Frustrating spins 1/2 and 1 on a pair of butterflies linked at the wing tips

Sites 1, 6 have spin s = 1/2; sites 2, 3, 4, 5, 7, 8 have spin s = 1. H = Σ J Sᵢ·Sⱼ over 12 bonds:
J = 3 on 1–2, 5–6
J = 1 on 2–3, 2–4, 3–7, 4–8, 6–7, 6–8
J = x on 1–3, 1–4, 5–7, 5–8
As x rises from 0, bound the first point x* at which the ground state's total spin changes.

Bounds are rounded outwards (lower ones down, upper ones up), and the intercepts and slopes of the states' lines are rounded up. Percentages come from the printed bounds.

Write H = A + xB. For x ≤ 0, Lieb–Mattis applies to the sublattices {1,3,4,6} and {2,5,7,8}, of spins 2×1/2 + 2×1 = 3 and 4×1 = 4, so S = 1. Let E be the lowest energy with S = 1, and F that of the other 7 sectors. Certified diagonalization (<0.1 s) gives, at x = 0:
S | multiplets | energy ≥ | slope ⟨B⟩ ≤
0 | 51 | −11.176 | −0.647
1 | 127 | −11.886 | 2.170
2 | 145 | −10.918 | 2.258
3 | 113 | −9.390 | 2.457
4 | 64 | −7.355 | 2.689
The 3 sectors left out have energy ≥ −3.907.

Split B into solvable pieces, with S(…) summing spins:
  S₁·S(3,4) ≥ −(1/2)×(2 + 1) = −1.5
  S₅·S(7,8) ≥ −1×(2 + 1) = −3
So B ≥ −1.5 − 3 = −4.5. By Weyl, F ≥ −11.176 − 4.5x while E's state at x = 0 gives E ≤ −11.885 + 2.17x, so x* ≥ 0.709/6.67 ≥ 0.106.

E and F are concave, so they lie above their chords and below their states' lines ⟨A⟩ + x⟨B⟩. The spin holds while one of E's lines is under F's chords, and has changed once one of F's lines is under E's chords. A coarse scan first finds the spin changed at x = 0.5, so start there.
x = 0.5: E ≥ −11.142 with line −11.298 + 0.314x, and F ≥ −11.587 (S = 0) with line −11.088 − 0.994x.
  −11.885 + 2.17x minus F's chord is −0.709 at 0 and 0.787 at 0.5, so x* ≥ 0.5×0.709/1.496 ≥ 0.236.
  −11.088 − 0.994x minus E's chord is 0.798 at 0 and −0.443 at 0.5, so x* ≤ 0.5×0.798/1.241 ≤ 0.322.
x = 0.3: E ≥ −11.324 with line −11.753 + 1.435x, and F ≥ −11.402 (S = 0) with line −11.144 − 0.855x.
  −11.753 + 1.435x minus F's chord is −0.577 at 0 and 0.0795 at 0.3, so x* ≥ 0.3×0.577/0.6565 ≥ 0.2636.
  −11.144 − 0.855x minus E's chord is 0.742 at 0 and −0.0765 at 0.3, so x* ≤ 0.3×0.742/0.8185 ≤ 0.2720.
x = 0.27: E ≥ −11.3681 with line −11.788 + 1.5556x, and F ≥ −11.376 (S = 0) with line −11.1505 − 0.8348x.
  −11.788 + 1.5556x minus F's chord is −0.612 at 0 and 0.008012 at 0.27, so x* ≥ 0.27×0.612/0.620012 ≥ 0.2665.
  −11.1505 − 0.8348x minus E's chord is 0.7355 at 0 and −0.007796 at 0.27, so x* ≤ 0.27×0.7355/0.743296 ≤ 0.2672.

So 0.2665 ≤ x* ≤ 0.2672. The width is 0.26% of the lower end, and Weyl's bound reached 40% of that end. To first order in x, S = 0 would cross at (−11.176 + 11.886)/(2.17 + 0.647) ≈ 0.252. Classical spins start to cant near 0.300. Further diagonalization finds a ground state with S = 0 at x = 0.268, 0.5, 1, 1.5 and 2; S = 1 at x = 3, 5 and 10.